A ladder of bounds on the lowest ¹A₁, ³A₁ and ³B₂ levels of LiHeH₂⁵⁺ (60° rhombus, R = 1.25 bohr)

Two electrons move in the continuum around fixed nuclei: Li, H(1), He and H(2) go round a rhombus of side R, whose angle at Li is 60°, where R = 1.25. In atomic units Ĥ = h₁ + h₂ + 1/r₁₂, with h = −∇²/2 − 3/r_Li − 1/r_H(1) − 2/r_He − 1/r_H(2). Energies omit the nuclear repulsion, 1/1.25 + 2·2/1.25 + 2·3/1.25 + 6/2.165 ≈ 11.571. The point group is C2v, with Li at (0, 0, 0.93), H(1) at (0, 0.63, −0.15), He at (0, 0, −1.24) and H(2) at (0, −0.63, −0.15). In each of the sectors ¹A₁ (totally symmetric), ³A₁ and ³B₂ (transforming like y), the levels are E₀ ≤ E₁ ≤ …, with each multiplet counted once. Enclose E₀.

Bounds are rounded outwards (lower ones and ρ down, upper ones up). Percentage gaps come from the printed numbers.

The simplest bound unites the centres. With the hydrogen-like g_A = −∇²/2 − 7/r_A, h = (3/7)g_Li + (1/7)g_H(1) + (2/7)g_He + (1/7)g_H(2), so dropping the repulsion and filling each g's shells gives at least −49 for singlets (1s²) and −30.625 for triplets (1s 2s). The states of h below −1.76 are counted by the eigenvalues above 1 of its Birman–Schwinger kernel. Expanding that in 1540 Sturmians, with a bound on the rest, shows that eigenvalue number 16 is at most 0.975, so there are only 15: 8×a₁ + 3×b₂ + 3×b₁ + a₂. Gaussian orbitals |i⟩ approximate those, and 2×b₂ + 3×a₁ + 2×b₁ more allow for correlation. Bounds on their residuals prove h ≥ Σ eᵢ|i⟩⟨i| − 1.76(1 − P), where P projects on all 22. These are the main ones used below, with their radius about the centre of charge, their mean inverse distance from each kind of centre (which shows where they sit) and their e:

orbital | √⟨r²⟩ | ⟨1/r_Li⟩ | ⟨1/r_H(1)⟩ | ⟨1/r_He⟩ | e
1a₁ | 1.01 | 2.88 | 0.87 | 0.50 | −7.111
2a₁ | 1.16 | 0.76 | 1.06 | 1.63 | −5.308
3a₁ | 1.31 | 0.91 | 1.00 | 1.38 | −3.855
1b₂ | 1.27 | 0.81 | 1.11 | 0.65 | −3.831
4a₁ | 2.0 | 0.83 | 0.57 | 0.42 | −2.803
2b₂ | 1.8 | 0.72 | 0.69 | 0.64 | −2.646
5a₁ | 2.4 | 0.54 | 0.53 | 0.60 | −2.331
3b₂ | 2.6 | 0.46 | 0.59 | 0.44 | −2.003

¹A₁ has 11·12/2 (a₁⊗a₁) + 5·6/2 (b₂⊗b₂) + 5·6/2 (b₁⊗b₁) + 1·2/2 (a₂⊗a₂) = 97 configurations. ³A₁ has 11·10/2 (a₁⊗a₁) + 5·4/2 (b₂⊗b₂) + 5·4/2 (b₁⊗b₁) = 75 configurations. ³B₂ has 11·5 (a₁⊗b₂) + 5·1 (b₁⊗a₂) = 60 configurations. Without repulsion a configuration has its bare energy, the sum of its e. A state with an electron outside P is only known to lie above −7.111 − 1.76 = −8.871, a ceiling on every bound from these orbitals. Bazley's projection restores part of the repulsion: by Cauchy–Schwarz, 1/r₁₂ is at least the operator that is (Q r₁₂ Q)⁻¹ on a set Q of configurations and 0 elsewhere, so that replacement lowers every level.

Alone in Q, a configuration is lifted by 1/⟨r₁₂⟩, which is less than its true ⟨1/r₁₂⟩, while the others stay at their bare energies. The lowest few are:

sector | configuration | bare | ⟨r₁₂⟩ | bare + 1/⟨r₁₂⟩ | ⟨1/r₁₂⟩
¹A₁ | (1a₁)² | −7.111 − 7.111 = −14.222 | 0.7723 | −12.93 | 1.79
¹A₁ | 1a₁ 2a₁ | −7.111 − 5.308 = −12.419 | 1.691 | −11.83 | 0.797
¹A₁ | 1a₁ 3a₁ | −7.111 − 3.855 = −10.966 | 1.642 | −10.36 | 0.918
¹A₁ | (2a₁)² | −5.308 − 5.308 = −10.616 | 1.204 | −9.79 | 1.13
³A₁ | 1a₁ 2a₁ | −7.111 − 5.308 = −12.419 | 1.819 | −11.87 | 0.621
³A₁ | 1a₁ 3a₁ | −7.111 − 3.855 = −10.966 | 1.738 | −10.39 | 0.706
³A₁ | 1a₁ 4a₁ | −7.111 − 2.803 = −9.914 | 1.784 | −9.35 | 0.662
³A₁ | 1a₁ 5a₁ | −7.111 − 2.331 = −9.442 | 2.475 | −9.04 | 0.493
³B₂ | 1a₁ 1b₂ | −7.111 − 3.831 = −10.942 | 1.546 | −10.30 | 0.749
³B₂ | 1a₁ 2b₂ | −7.111 − 2.646 = −9.757 | 1.880 | −9.23 | 0.654
³B₂ | 2a₁ 1b₂ | −5.308 − 3.831 = −9.139 | 1.715 | −8.56 | 0.669
³B₂ | 1a₁ 3b₂ | −7.111 − 2.003 = −9.114 | 2.616 | −8.73 | 0.462

With Q made of all configurations of the lowest orbitals (18 s in all), each sector's first two levels are bounded as follows:

orbitals | size of Q in ¹A₁ | E₀ ≥ | E₁ ≥ | size of Q in ³A₁ | E₀ ≥ | E₁ ≥ | size of Q in ³B₂ | E₀ ≥ | E₁ ≥
1 | 1 | −12.928 | −12.419 | 0 | −12.419 | −10.966 | 0 | −10.942 | −9.757
2 | 3 | −12.905 | −11.778 | 1 | −11.870 | −10.966 | 0 | −10.942 | −9.757
3 | 6 | −12.888 | −11.737 | 3 | −11.846 | −10.350 | 0 | −10.942 | −9.757
4 | 7 | −12.885 | −11.736 | 3 | −11.846 | −10.350 | 3 | −10.295 | −9.757
6 | 12 | −12.859 | −11.733 | 6 | −11.842 | −10.346 | 4 | −10.289 | −9.757
9 | 21 | −12.850 | −11.726 | 12 | −11.838 | −10.342 | 10 | −10.277 | −9.201
15 | 49 | −12.843 | −11.721 | 34 | −11.836 | −10.323 | 27 | −10.265 | −9.198
18 | 66 | −12.783 | −11.711 | 48 | −11.831 | −10.314 | 40 | −10.248 | −9.165
22 | 97 | −12.752 | −11.697 | 75 | −11.829 | −10.289 | 60 | −10.240 | −9.163

For a normalized ψ of K symmetrized correlated Gaussians, λ = ⟨Ĥ⟩ is an upper bound and r = (Ĥ − λ)ψ is the residual. If λ < ρ ≤ E₁, then (Ĥ − E₀)(Ĥ − ρ) ≥ 0, which gives Temple's E₀ ≥ λ − ‖r‖²/(ρ − λ). Even with half its kinetic energy, h is certified to stay above −13.1. So with T the electrons' kinetic energy and any s > 0, Ĥ + c ≥ (T + s)/2 for c = 26.2 + s/2. Dividing the product by Ĥ + c discounts the residual's short wavelengths, and gives the weighted bound E₀ ≥ λ − μ(ρ + c)/(ρ − λ) for a certified μ ≥ 2⟨r|(T + s)⁻¹|r⟩. Both norms are rounded up far enough to cover the rounding of λ.

¹A₁ has ρ = −11.697, s = 5 and c = 28.7:

K | λ | ‖r‖² | μ | Temple's bound | weighted bound | seconds
4 | −12.498 | 24.2 | 0.198 | −42.8 | −16.701 | 0.2
8 | −12.586 | 15.6 | 0.0842 | −30.2 | −14.197 | 0.3
16 | −12.619 | 11.2 | 0.0230 | −24.8 | −13.044 | 0.6
32 | −12.6278 | 4.70 | 0.00400 | −17.68 | −12.7009 | 1.6
64 | −12.62927 | 2.12 | 0.000480 | −14.91 | −12.63803 | 4.8
128 | −12.629439 | 0.775 | 4.53×10⁻⁵ | −13.461 | −12.630266 | 16
256 | −12.6294541 | 0.331 | 5.16×10⁻⁶ | −12.985 | −12.6295482 | 52

In the last row ρ − λ = 0.9324541, so the weighted bound subtracts 5.16×10⁻⁶·17.003/0.9324541 ≤ 0.0000941.

³A₁ has ρ = −10.289, s = 5 and c = 28.7:

K | λ | ‖r‖² | μ | Temple's bound | weighted bound | seconds
4 | −11.672 | 20.5 | 0.213 | −26.5 | −14.508 | 0.09
8 | −11.770 | 13.9 | 0.0763 | −21.16 | −12.719 | 0.2
16 | −11.804 | 8.57 | 0.0213 | −17.47 | −12.063 | 0.4
32 | −11.8129 | 4.43 | 0.00376 | −14.72 | −11.8584 | 1
64 | −11.81443 | 1.99 | 0.000501 | −13.12 | −11.82048 | 3.2
128 | −11.814616 | 0.693 | 4.71×10⁻⁵ | −12.269 | −11.815185 | 11
256 | −11.8146329 | 0.309 | 5.91×10⁻⁶ | −12.018 | −11.8147043 | 50

In the last row ρ − λ = 1.5256329, so the weighted bound subtracts 5.91×10⁻⁶·18.411/1.5256329 ≤ 0.0000714.

³B₂ has ρ = −9.163, s = 5 and c = 28.7:

K | λ | ‖r‖² | μ | Temple's bound | weighted bound | seconds
4 | −10.112 | 16.5 | 0.144 | −27.5 | −13.077 | 0.2
8 | −10.177 | 13.5 | 0.0764 | −23.5 | −11.650 | 0.4
16 | −10.209 | 6.36 | 0.0183 | −16.29 | −10.551 | 1.1
32 | −10.2180 | 3.76 | 0.00403 | −13.79 | −10.2927 | 2.2
64 | −10.2196 | 1.78 | 0.000602 | −11.91 | −10.2308 | 5.8
128 | −10.21985 | 0.612 | 0.000107 | −10.799 | −10.22183 | 16
256 | −10.219894 | 0.314 | 1.44×10⁻⁵ | −10.517 | −10.220161 | 51

In the last row ρ − λ = 1.056894, so the weighted bound subtracts 1.44×10⁻⁵·19.537/1.056894 ≤ 0.000267.

Here are the lower bounds together. In brackets is each one's gap to the best upper bound, relative to the ionization energy (the ion's ground energy, from a separate trial function, less this level's upper bound: −7.107 + 12.629 = 5.522 for ¹A₁, −7.107 + 11.814 = 4.707 for ³A₁, −7.107 + 10.219 = 3.112 for ³B₂).

method | ¹A₁ | ³A₁ | ³B₂
united centres | −49 (659%) | −30.625 (400%) | −30.625 (656%)
bare | −14.222 (29%) | −12.419 (13%) | −10.942 (23%)
Bazley, one configuration | −12.928 (5.4%) | −11.870 (1.2%) | −10.296 (2.4%)
Bazley, 22 orbitals | −12.752 (2.2%) | −11.829 (0.31%) | −10.240 (0.65%)
Temple | −12.985 (6.4%) | −12.018 (4.3%) | −10.517 (9.5%)
weighted | −12.6295482 (0.0017%) | −11.8147043 (0.0015%) | −10.220161 (0.0086%)
E₀ ∈ | [−12.6295482, −12.6294541] | [−11.8147043, −11.8146329] | [−10.220161, −10.219894]

³A₁ − ¹A₁ is in [0.8147498, 0.8149153], and the first row whose bound on ³A₁ proves that order is "bare". ³B₂ − ¹A₁ is in [2.4092931, 2.4096542], and the first row whose bound on ³B₂ proves that order is "bare". Adding at least 11.571 for the centres puts ¹A₁ above −1.059, at least 6.163 above separated ground-state Li⁺ + He²⁺ + H⁺ + H⁺ (at most −(3 − 5/16)² ≤ −7.222, by a screened 1s² trial function). Adding at least 11.571 for the centres puts ³A₁ above −0.244, at least 6.256 above separated ground-state Li²⁺ + He⁺ + H⁺ + H⁺ (−9/2 − 2 = −6.5). The lowest triplet is ³A₁, as the same methods give ³B₂ ≥ −10.220161, ³B₁ ≥ −9.849 and at least −8.871 in every other sector. The last trial functions have these means, which are not bounds (Σ runs over the electrons, and equivalent centres are averaged):

state | kinetic energy | r₁₂ | 1/r₁₂ | Σ1/r_Li | Σ1/r_H(1) | Σ1/r_He
¹A₁ | 6.627 | 1.02 | 1.363 | 4.870 | 1.856 | 1.148
³A₁ | 6.590 | 1.93 | 0.577 | 3.583 | 1.858 | 2.259
³B₂ | 6.076 | 1.68 | 0.682 | 3.578 | 1.948 | 1.174